Replacing the long-range repulsion in p-phenylenediamine by a short-range lower bound

The molecule is C₆H₈N₂, with the SMILES Nc1ccc(N)cc1. Its eight heavy atoms, numbered in that order, have one π orbital each, and the eight bonds are 1–2–3–4–5–6, 7–8, 2–8 and 5–7. The Hamiltonian is H = −t Σ hᵢⱼ + Σ εᵢnᵢ + U Σ nᵢ↑nᵢ↓ + Σ Vᵢⱼ(nᵢ − zᵢ)(nⱼ − zⱼ), where hᵢⱼ = Σσ (c†ᵢσ cⱼσ + h.c.) hops along a bond. Here t = 2.4 eV and U = 11.26 eV. The site energy εᵢ is −10 eV on nitrogens 1 and 6, and 0 elsewhere. The core charge zᵢ is 2 on atoms 1 and 6, and 1 elsewhere. The geometry is idealized as flat, with bonds of 1.4 Å, regular rings and radial bonds from the rings. The last sum has each pair of atoms once. At r Å apart, Vᵢⱼ is Ohno's form U/√(1 + (Ur/14.4)²) rounded to 0.01 eV, which at the shortest distances gives 7.59 eV at 1.40 Å, 5.25 eV at 2.425 Å and 4.68 eV at 2.80 Å.

E₀ is the lowest energy of this finite Pariser–Parr–Pople model with 10 π electrons. How much of the repulsion can a short-range model keep, while staying below it as an operator?

Bounds are rounded outwards (lower ones down, upper ones up), and the uniform repulsion W is rounded down. Errors come from the printed numbers.

Up to one-body terms the repulsion is ½Σᵢⱼ Vᵢⱼnᵢnⱼ, with Vᵢᵢ = U. Its rows for inequivalent atoms are:
atom 1: 11.26, 7.59, 5.25, 3.67, 3.28, 2.51, 3.67, 5.25
atom 2: 7.59, 11.26, 7.59, 5.25, 4.68, 3.28, 5.25, 7.59
atom 3: 5.25, 7.59, 11.26, 7.59, 5.25, 3.67, 4.68, 5.25

Put xᵢ = nᵢ − ρᵢ, with ρ = (1.84, 1.04, 1.06, 1.06, 1.04, 1.84, 1.06, 1.06) rounded from the symmetry-averaged density of H's numerical ground state, so that Σxᵢ = 0; all eigenvalues below are on such neutral vectors. If V − W is positive semidefinite on them, dropping ½x·(V − W)x can only lower the energy. This is Onsager's argument, and it leaves the repulsion W and a one-body potential. The simpler model's ground state, tried in the full H, also gives an upper bound. A uniform on-site W can be as large as V's least eigenvalue, 1.782 eV, whose charge pattern is (0.12, −0.47, 0.37, −0.37, 0.47, −0.12, −0.37, 0.37). With W = 1.78 eV, the dropped term's mean in H's numerical ground state is spread over V's eigenvectors as follows.

eigenvalue v | ⟨x²⟩ along it | ½(v − 1.78)⟨x²⟩
1.782 | 0.8298 | 0.001
2.597 | 0.5372 | 0.219
3.100 | 0.5493 | 0.363
4.125 | 0.3117 | 0.365
6.880 | 0.1757 | 0.448
8.920 | 0.2087 | 0.745
13.663 | 0.1235 | 0.734

A small semidefinite program then chooses, for each of three ranges, a W that is positive semidefinite on neutral vectors and makes that mean nearly least, and V − W ⪰ 0 is checked exactly after rounding. The table has one entry of each symmetry class where some W isn't 0.

atom or pair | V | W on-site | W up to one bond | W up to two bonds
1 | 11.26 | 5.83 | 4.37 | 8.06
2 | 11.26 | 0.19 | 1.44 | 6.43
3 | 11.26 | 2.51 | 6.01 | 6.57
1–2 | 7.59 | 0 | −0.43 | 4.01
2–3 | 7.59 | 0 | 0.63 | 2.96
3–4 | 7.59 | 0 | 2.91 | 2.91
1–3 | 5.25 | 0 | 0 | 1.59
2–4 | 5.25 | 0 | 0 | 0.62
3–8 | 5.25 | 0 | 0 | 0.57

Each interacting model's energy is certified by Cholesky factorization in every spin sector, in about 2.3 s. The best determinant found gives −32.768 eV, which is 0.820 eV above the last row's upper bound. Errors are measured from that bound, as shares of this correlation energy.

W | largest eigenvalue of V − W | dropped term's mean in H's state | Σ⟨nᵢ↑nᵢ↓⟩ in the simpler model | E₀ ≥ | E₀ ≤ | lower bound's error
none (Hartree) | 13.66 | 5.310 | 3.25 | −39.928 | −32.143 | 773%
uniform on-site | 11.88 | 2.875 | 3.15 | −36.941 | −32.950 | 409%
on-site | 11.02 | 2.407 | 3.21 | −36.345 | −33.149 | 336%
up to one bond | 10.65 | 0.854 | 3.11 | −34.590 | −33.375 | 122%
up to two bonds | 0.82 | 0.203 | 3.08 | −33.797 | −33.583 | 25%
all of V | 0.00 | 0.000 | 3.08 | −33.589 | −33.588 | –

Cutting V off in the fluctuations x, while keeping the one-body potential, isn't safe. Taking U alone or U and the bonds' Vᵢⱼ as W leaves least eigenvalues of −9.48 and −10.21 eV in V − W, and gives energies of about −26.406 and −36.431 eV, the first of which is above E₀.